Model of an ion on its second red and first blue sidebands: fourth level of a sector

A doublet (σz = ±1, σ₊ = σ₋† = |↑⟩⟨↓|) couples to an untruncated oscillator a. In units of a's quantum,
H = a†a + 0.1σz + 0.2(a²σ₊ + a†²σ₋) + 0.6(a†σ₊ + aσ₋).
Enclose the fourth-lowest eigenvalue E among the states that H connects to |0,↓⟩ (no quanta).

Bounds are rounded outwards (lower ones down, upper ones up). Gaps come from the printed numbers.

a²σ₊ annihilates |0,↓⟩, and a†σ₊ and a†²σ₋ alternately generate |0,↓⟩, |1,↑⟩, |3,↓⟩, |4,↑⟩, |6,↓⟩, …. In this chain d(n) = ⟨n|H|n⟩ and β(n) = ⟨n−1|H|n⟩², counting sites from 0.
|3j,↓⟩: d(2j) = 3j − 0.1, β(2j) = 0.04(3j)(3j−1).
|3j+1,↑⟩: d(2j+1) = (3j+1) + 0.1 = 3j + 1.1, β(2j+1) = 0.36(3j+1).
Thus d = −0.1, 1.1, 2.9, 4.1, 5.9, 7.1, 8.9, 10.1, … and β = 0, 0.36, 0.24, 1.44, 1.2, 2.52, 2.88, 3.6, ….

For any weight q > 0, a link can lower the energy by at most qψ(n)² + (β/q)ψ(n−1)², by a completed square. So H ≥ diag R, with R(n) = d(n) − q(n) − β(n+1)/q(n+1) and q(0) = 0. For the tail, q(2j) = 0.4(3j) and q(2j+1) = 0.32(3j+1) give
R(2j) = 3j − 0.1 − 0.4(3j) − 1.125 = 1.8j − 1.225,
R(2j+1) = 3j + 1.1 − 0.32(3j+1) − 0.1(3j+2) = 1.74j + 0.58.
Beyond site 9, R(n) ≥ R(10) = 7.775 ≥ x = 4.023, so there the pivots of H − x, eliminated inwards by p(n) = d(n) − x − β(n+1)/p(n+1), are at least q(n). From q(10) = 6, rounding down:
p(9): 9.077 − 8.4/6 → 7.677
p(8): 7.877 − 4.68/7.677 → 7.267
p(7): 6.077 − 5.28/7.267 → 5.35
p(6): 4.877 − 3.6/5.35 → 4.204
p(5): 3.077 − 2.88/4.204 → 2.391
p(4): 1.877 − 2.52/2.391 → 0.823
p(3): 0.077 − 1.2/0.823 → −1.382
p(2): −1.123 + 1.44/1.382 → −0.082
p(1): −2.923 + 0.24/0.082 → 0.003
p(0): −4.123 − 0.36/0.003 → −124.123
With three negative pivots, Sylvester's law of inertia allows at most three levels below x, so E ≥ 4.023.

Cutting the chain after site 9 can only raise each level (Ritz). At x = 4.025, rounding up:
p(9): 9.075 → 9.075
p(8): 7.875 − 4.68/9.075 → 7.36
p(7): 6.075 − 5.28/7.36 → 5.358
p(6): 4.875 − 3.6/5.358 → 4.204
p(5): 3.075 − 2.88/4.204 → 2.39
p(4): 1.875 − 2.52/2.39 → 0.821
p(3): 0.075 − 1.2/0.821 → −1.386
p(2): −1.125 + 1.44/1.386 → −0.086
p(1): −2.925 + 0.24/0.086 → −0.134
p(0): −4.125 + 0.36/0.134 → −1.438
Four are negative, so E < 4.025.

Likewise, with more digits and enough sites to converge, for levels 1 to 5:
level | uncoupled | lower | upper
1 | −0.1 | −0.3611 | −0.3610
2 | 1.1 | 1.1778 | 1.1779
3 | 2.9 | 2.2025 | 2.2026
4 | 4.1 | 4.0243 | 4.0244
5 | 5.9 | 5.2340 | 5.2341
Levels 2 and 3 stay at least 1.02 apart.

Levels 3 to 5 have the mean spacing D ≈ 1.52. Each row is a separate certificate, whose pivots keep more digits than the worked ones.
last site kept | lower (pivots) | upper (chain cut there) | gap/D | time
3 | 2.37 (tail) | 4.86 | 1.6 | 3 ms
4 | 3.99 | 4.37 | 0.25 | 4 ms
6 | 4.011 | 4.039 | 0.018 | 4 ms
8 | 4.02411 | 4.02447 | 2.4e-4 | 4 ms
10 | 4.0243037 | 4.0243057 | 1.3e-6 | 4 ms
12 | 4.0243048382 | 4.0243048443 | 4.0e-9 | 3 ms
(tail): set by the least R further out.

The uncertified eigenvector's largest weights are 35% on |6,↓⟩, 26% on |3,↓⟩ and 20% on |4,↑⟩, with ⟨a†a⟩ ≈ 5.02 and ⟨σz⟩ ≈ −0.276.